Bazley against Temple for masses 3, 1 and ∞ and charges −1, −1 and 4

In the 3D continuum (ħ = 1), three particles with masses 3, 1 and ∞ and charges −1, −1 and 4 have
H = p₁²/6 + p₂²/2 + 1/r₁₂ − 4/r₁₃ − 4/r₂₃.
E is the bottom of the spectrum, with particle 3 fixed.

Final and intermediate bounds are rounded outwards (lower ones down, upper ones up). Gaps come from the printed bounds.

1. Bazley's projection. Without 1/r₁₂ the ground state is exp(−12r₁₃ − 4r₂₃), at −24 − 8 = −32, and the next level is 6 higher. That alone gives E ≥ −32. The bare ground state has ⟨r₁₂⟩ = 3/24 + 3/8 − (3·12² + 7·12·4 + 3·4²)/(2·16³) = 205/512, so by Cauchy–Schwarz 1/r₁₂ is at least 1/(205/512) times its projector. That lifts this one state and leaves the next level where it is.
E ≥ −32 + min(1/(205/512), 6) = −6048/205 ≥ −29.503. It also shows that H's second level is at least −26.

2. Unscreened exponents. For ψ = exp(−12r₁₃ − 4r₂₃),
Hψ/ψ = −32 + 1/r₁₂.
1/r₁₃ has mean and standard deviation 12, and 1/r₂₃ has 4, independently. Particle 2's cloud has the potential 1/r − (4 + 1/r)e^(−8r), and ⟨1/r₁₂²⟩ = ∫k dk/((1 + k²/576)(1 + k²/64))².
⟨1/r₁₂⟩ = 12·4·(12² + 3·12·4 + 4²)/16³ = 3.5625
⟨1/r₁₂²⟩ = 2·48²·160/128² − 8·48⁴·ln(12/4)/128³ ≈ 22.7531, so Var(1/r₁₂) ≈ 10.062
⟨1/(r₁₂r₁₃)⟩ = 12²·4·20/16² = 45, so their covariance is about 2.25
⟨1/(r₁₂r₂₃)⟩ = 4²·12·28/16² = 21, so their covariance is about 6.75
H's mean is −32 + 3.5625, between −28.438 and −28.437, so E ≤ −28.437. Its variance, about 10.062, is at most 10.07.
Temple's inequality, mean − variance/(second level − mean), gives E ≥ −28.438 − 10.07/(28.437 − 26) ≥ −32.571.

3. Screened exponents. For ψ = exp(−12r₁₃ − 3.2r₂₃),
Hψ/ψ = −29.12 − 0.8/r₂₃ + 1/r₁₂.
1/r₁₃ has mean and standard deviation 12, and 1/r₂₃ has 3.2, independently.
⟨1/r₁₂⟩ = 12·3.2·(12² + 3·12·3.2 + 3.2²)/15.2³ ≈ 2.946202
⟨1/r₁₂²⟩ = 2·38.4²·154.24/133.76² − 8·38.4⁴·ln(12/3.2)/133.76³ ≈ 15.81660, so Var(1/r₁₂) ≈ 7.1365
⟨1/(r₁₂r₁₃)⟩ = 12²·3.2·18.4/15.2² ≈ 36.69806, so their covariance is about 1.3436
⟨1/(r₁₂r₂₃)⟩ = 3.2²·12·27.2/15.2² ≈ 14.46648, so their covariance is about 5.0386
H's mean is −29.12 − 0.8·3.2 + 2.946202, between −28.734 and −28.733, so E ≤ −28.733. Its variance, about (0.8·3.2)² + 7.1365 − 1.6·5.0386, is at most 5.629.
Temple's inequality gives E ≥ −28.734 − 5.629/(28.733 − 26) ≥ −30.794.

4. Retuned exponents, aimed at Temple's bound. For ψ = exp(−11.97r₁₃ − 3.4r₂₃),
Hψ/ψ = −29.66015 − 0.01/r₁₃ − 0.6/r₂₃ + 1/r₁₂.
1/r₁₃ has mean and standard deviation 11.97, and 1/r₂₃ has 3.4, independently.
⟨1/r₁₂⟩ = 11.97·3.4·(11.97² + 3·11.97·3.4 + 3.4²)/15.37³ ≈ 3.10405
⟨1/r₁₂²⟩ = 2·40.698²·154.8409/131.7209² − 8·40.698⁴·ln(11.97/3.4)/131.7209³ ≈ 17.4763, so Var(1/r₁₂) ≈ 7.8412
⟨1/(r₁₂r₁₃)⟩ = 11.97²·3.4·18.77/15.37² ≈ 38.7065, so their covariance is about 1.5510
⟨1/(r₁₂r₂₃)⟩ = 3.4²·11.97·27.34/15.37² ≈ 16.0141, so their covariance is about 5.4603
H's mean is −29.66015 − 0.01·11.97 − 0.6·3.4 + 3.10405, between −28.716 and −28.715, so E ≤ −28.715. Its variance, about (0.01·11.97)² + (0.6·3.4)² + 7.8412 − 0.02·1.5510 − 1.2·5.4603, is at most 5.434.
Temple's inequality gives E ≥ −28.716 − 5.434/(28.715 − 26) ≥ −30.718.

Result: −29.503 ≤ E ≤ −28.733. Relative to the trial state's total binding, 28.733, the gaps are 11.4% (no repulsion), 2.7% (Bazley), 13.4% (Temple, unscreened exponents), 7.2% (Temple, screened exponents) and 6.9% (Temple, retuned exponents). A large basis gives −28.766 (uncertified), 0.737 above the lower bound and 0.033 below the upper. By Eckart's inequality, the ground state's weight in exp(−12r₁₃ − 3.2r₂₃) is at least (28.733 − 26)/(29.503 − 26) ≥ 0.78.

Second case. Three particles with masses 3, 1 and ∞ and charges −1/2, −1 and 4 have
H = p₁²/6 + p₂²/2 + 1/(2r₁₂) − 2/r₁₃ − 4/r₂₃.

1. Bazley's projection. Without 1/(2r₁₂) the ground state is exp(−6r₁₃ − 4r₂₃), at −6 − 8 = −14, and the next level is 9/2 higher. That alone gives E ≥ −14. The bare ground state has ⟨r₁₂⟩ = 3/12 + 3/8 − (3·6² + 7·6·4 + 3·4²)/(2·10³) = 0.463, so by Cauchy–Schwarz 1/(2r₁₂) is at least (1/2)/0.463 times its projector.
E ≥ −14 + min((1/2)/0.463, 9/2) = −5982/463 ≥ −12.921. It also shows that H's second level is at least −9.5.

2. Unscreened exponents. For ψ = exp(−6r₁₃ − 4r₂₃),
Hψ/ψ = −14 + 1/(2r₁₂).
1/r₁₃ has mean and standard deviation 6, and 1/r₂₃ has 4, independently. Particle 2's cloud has the potential 1/r − (4 + 1/r)e^(−8r), and ⟨1/r₁₂²⟩ = ∫k dk/((1 + k²/144)(1 + k²/64))².
⟨1/r₁₂⟩ = 6·4·(6² + 3·6·4 + 4²)/10³ = 2.976
⟨1/r₁₂²⟩ = 2·24²·52/20² − 8·24⁴·ln(6/4)/20³ ≈ 15.2364, so Var(1/r₁₂) ≈ 6.3798
⟨1/(r₁₂r₁₃)⟩ = 6²·4·14/10² = 20.16, so their covariance is about 2.304
⟨1/(r₁₂r₂₃)⟩ = 4²·6·16/10² = 15.36, so their covariance is about 3.456
H's mean is −14 + (1/2)·2.976, or −12.512, so E ≤ −12.512. Its variance, about (1/4)·6.3798, is at most 1.595.
Temple's inequality, mean − variance/(second level − mean), gives E ≥ −12.512 − 1.595/(12.512 − 9.5) ≥ −13.042.

3. Screened exponents. For ψ = exp(−5.7r₁₃ − 3.8r₂₃),
Hψ/ψ = −12.635 − 0.1/r₁₃ − 0.2/r₂₃ + 1/(2r₁₂).
1/r₁₃ has mean and standard deviation 5.7, and 1/r₂₃ has 3.8, independently.
⟨1/r₁₂⟩ = 5.7·3.8·(5.7² + 3·5.7·3.8 + 3.8²)/9.5³ = 2.8272
⟨1/r₁₂²⟩ = 2·21.66²·46.93/18.05² − 8·21.66⁴·ln(5.7/3.8)/18.05³ ≈ 13.7509, so Var(1/r₁₂) ≈ 5.7578
⟨1/(r₁₂r₁₃)⟩ = 5.7²·3.8·13.3/9.5² = 18.1944, so their covariance is about 2.0794
⟨1/(r₁₂r₂₃)⟩ = 3.8²·5.7·15.2/9.5² = 13.8624, so their covariance is about 3.1190
H's mean is −12.635 − 0.1·5.7 − 0.2·3.8 + (1/2)·2.8272, between −12.552 and −12.551, so E ≤ −12.551. Its variance, about (0.1·5.7)² + (0.2·3.8)² + (1/4)·5.7578 − 0.1·2.0794 − 0.2·3.1190, is at most 1.511.
Temple's inequality gives E ≥ −12.552 − 1.511/(12.551 − 9.5) ≥ −13.048.

4. Retuned exponents, aimed at Temple's bound. For ψ = exp(−5.9r₁₃ − 3.9r₂₃),
Hψ/ψ = −2011/150 − 1/(30r₁₃) − 0.1/r₂₃ + 1/(2r₁₂).
1/r₁₃ has mean and standard deviation 5.9, and 1/r₂₃ has 3.9, independently.
⟨1/r₁₂⟩ = 5.9·3.9·(5.9² + 3·5.9·3.9 + 3.9²)/9.8³ ≈ 2.910501
⟨1/r₁₂²⟩ = 2·23.01²·50.02/19.6² − 8·23.01⁴·ln(5.9/3.9)/19.6³ ≈ 14.57790, so Var(1/r₁₂) ≈ 6.1069
⟨1/(r₁₂r₁₃)⟩ = 5.9²·3.9·13.7/9.8² ≈ 19.36587, so their covariance is about 2.1939
⟨1/(r₁₂r₂₃)⟩ = 3.9²·5.9·15.7/9.8² ≈ 14.66995, so their covariance is about 3.3190
H's mean is −2011/150 − (1/30)·5.9 − 0.1·3.9 + (1/2)·2.910501, between −12.539 and −12.538, so E ≤ −12.538. Its variance, about ((1/30)·5.9)² + (0.1·3.9)² + (1/4)·6.1069 − (1/30)·2.1939 − 0.1·3.3190, is at most 1.313.
Temple's inequality gives E ≥ −12.539 − 1.313/(12.538 − 9.5) ≥ −12.972.

Result: −12.921 ≤ E ≤ −12.551. Relative to the trial state's total binding, 12.551, the gaps are 11.5% (no repulsion), 2.9% (Bazley), 3.9% (Temple, unscreened exponents), 4.0% (Temple, screened exponents) and 3.4% (Temple, retuned exponents). A large basis gives −12.574 (uncertified). By Eckart's inequality, the ground state's weight in exp(−5.7r₁₃ − 3.8r₂₃) is at least (12.551 − 9.5)/(12.921 − 9.5) ≥ 0.89.

Third case. Three particles with masses 3, 1 and ∞ and charges −3/4, −1 and 4 have
H = p₁²/6 + p₂²/2 + 3/(4r₁₂) − 3/r₁₃ − 4/r₂₃.

1. Bazley's projection. Without 3/(4r₁₂) the ground state is exp(−9r₁₃ − 4r₂₃), at −27/2 − 8 = −43/2, and the next level is 6 higher. That alone gives E ≥ −21.5. The bare ground state has ⟨r₁₂⟩ = 3/18 + 3/8 − (3·9² + 7·9·4 + 3·4²)/(2·13³) ≤ 0.4181, so by Cauchy–Schwarz 3/(4r₁₂) is at least (3/4)/0.4181 times its projector.
E ≥ −43/2 + min((3/4)/0.4181, 6) ≥ −19.707. It also shows that H's second level is at least −15.5.

2. Unscreened exponents. For ψ = exp(−9r₁₃ − 4r₂₃),
Hψ/ψ = −21.5 + 3/(4r₁₂).
1/r₁₃ has mean and standard deviation 9, and 1/r₂₃ has 4, independently. Particle 2's cloud has the potential 1/r − (4 + 1/r)e^(−8r), and ⟨1/r₁₂²⟩ = ∫k dk/((1 + k²/324)(1 + k²/64))².
⟨1/r₁₂⟩ = 9·4·(9² + 3·9·4 + 4²)/13³ ≈ 3.359126
⟨1/r₁₂²⟩ = 2·36²·97/65² − 8·36⁴·ln(9/4)/65³ ≈ 19.83122, so Var(1/r₁₂) ≈ 8.5475
⟨1/(r₁₂r₁₃)⟩ = 9²·4·17/13² ≈ 32.59172, so their covariance is about 2.3596
⟨1/(r₁₂r₂₃)⟩ = 4²·9·22/13² ≈ 18.74556, so their covariance is about 5.3091
H's mean is −21.5 + (3/4)·3.359126, between −18.981 and −18.980, so E ≤ −18.980. Its variance, about (9/16)·8.5475, is at most 4.808.
Temple's inequality, mean − variance/(second level − mean), gives E ≥ −18.981 − 4.808/(18.980 − 15.5) ≥ −20.363.

3. Screened exponents. For ψ = exp(−8.8r₁₃ − 3.5r₂₃),
Hψ/ψ = −11419/600 − 1/(15r₁₃) − 0.5/r₂₃ + 3/(4r₁₂).
1/r₁₃ has mean and standard deviation 8.8, and 1/r₂₃ has 3.5, independently.
⟨1/r₁₂⟩ = 8.8·3.5·(8.8² + 3·8.8·3.5 + 3.5²)/12.3³ ≈ 3.01385
⟨1/r₁₂²⟩ = 2·30.8²·89.69/65.19² − 8·30.8⁴·ln(8.8/3.5)/65.19³ ≈ 16.0824, so Var(1/r₁₂) ≈ 6.9991
⟨1/(r₁₂r₁₃)⟩ = 8.8²·3.5·15.8/12.3² ≈ 28.3061, so their covariance is about 1.7842
⟨1/(r₁₂r₂₃)⟩ = 3.5²·8.8·21.1/12.3² ≈ 15.0346, so their covariance is about 4.4861
H's mean is −11419/600 − (1/15)·8.8 − 0.5·3.5 + (3/4)·3.01385, between −19.108 and −19.107, so E ≤ −19.107. Its variance, about ((1/15)·8.8)² + (0.5·3.5)² + (9/16)·6.9991 − 0.1·1.7842 − 0.75·4.4861, is at most 3.801.
Temple's inequality gives E ≥ −19.108 − 3.801/(19.107 − 15.5) ≥ −20.162.

4. Retuned exponents, aimed at Temple's bound. For ψ = exp(−8.95r₁₃ − 3.7r₂₃),
Hψ/ψ = −48469/2400 − 1/(60r₁₃) − 0.3/r₂₃ + 3/(4r₁₂).
1/r₁₃ has mean and standard deviation 8.95, and 1/r₂₃ has 3.7, independently.
⟨1/r₁₂⟩ = 8.95·3.7·(8.95² + 3·8.95·3.7 + 3.7²)/12.65³ ≈ 3.15951
⟨1/r₁₂²⟩ = 2·33.115²·93.7925/66.4125² − 8·33.115⁴·ln(8.95/3.7)/66.4125³ ≈ 17.6282, so Var(1/r₁₂) ≈ 7.6457
⟨1/(r₁₂r₁₃)⟩ = 8.95²·3.7·16.35/12.65² ≈ 30.2820, so their covariance is about 2.0044
⟨1/(r₁₂r₂₃)⟩ = 3.7²·8.95·21.6/12.65² ≈ 16.5386, so their covariance is about 4.8484
H's mean is −48469/2400 − (1/60)·8.95 − 0.3·3.7 + (3/4)·3.15951, between −19.085 and −19.084, so E ≤ −19.084. Its variance, about ((1/60)·8.95)² + (0.3·3.7)² + (9/16)·7.6457 − 0.025·2.0044 − 0.45·4.8484, is at most 3.324.
Temple's inequality gives E ≥ −19.085 − 3.324/(19.084 − 15.5) ≥ −20.013.

Result: −19.707 ≤ E ≤ −19.107. Relative to the trial state's total binding, 19.107, the gaps are 12.5% (no repulsion), 3.1% (Bazley), 6.6% (Temple, unscreened exponents), 5.5% (Temple, screened exponents) and 4.7% (Temple, retuned exponents). A large basis gives −19.138 (uncertified). By Eckart's inequality, the ground state's weight in exp(−8.8r₁₃ − 3.5r₂₃) is at least (19.107 − 15.5)/(19.707 − 15.5) ≥ 0.85.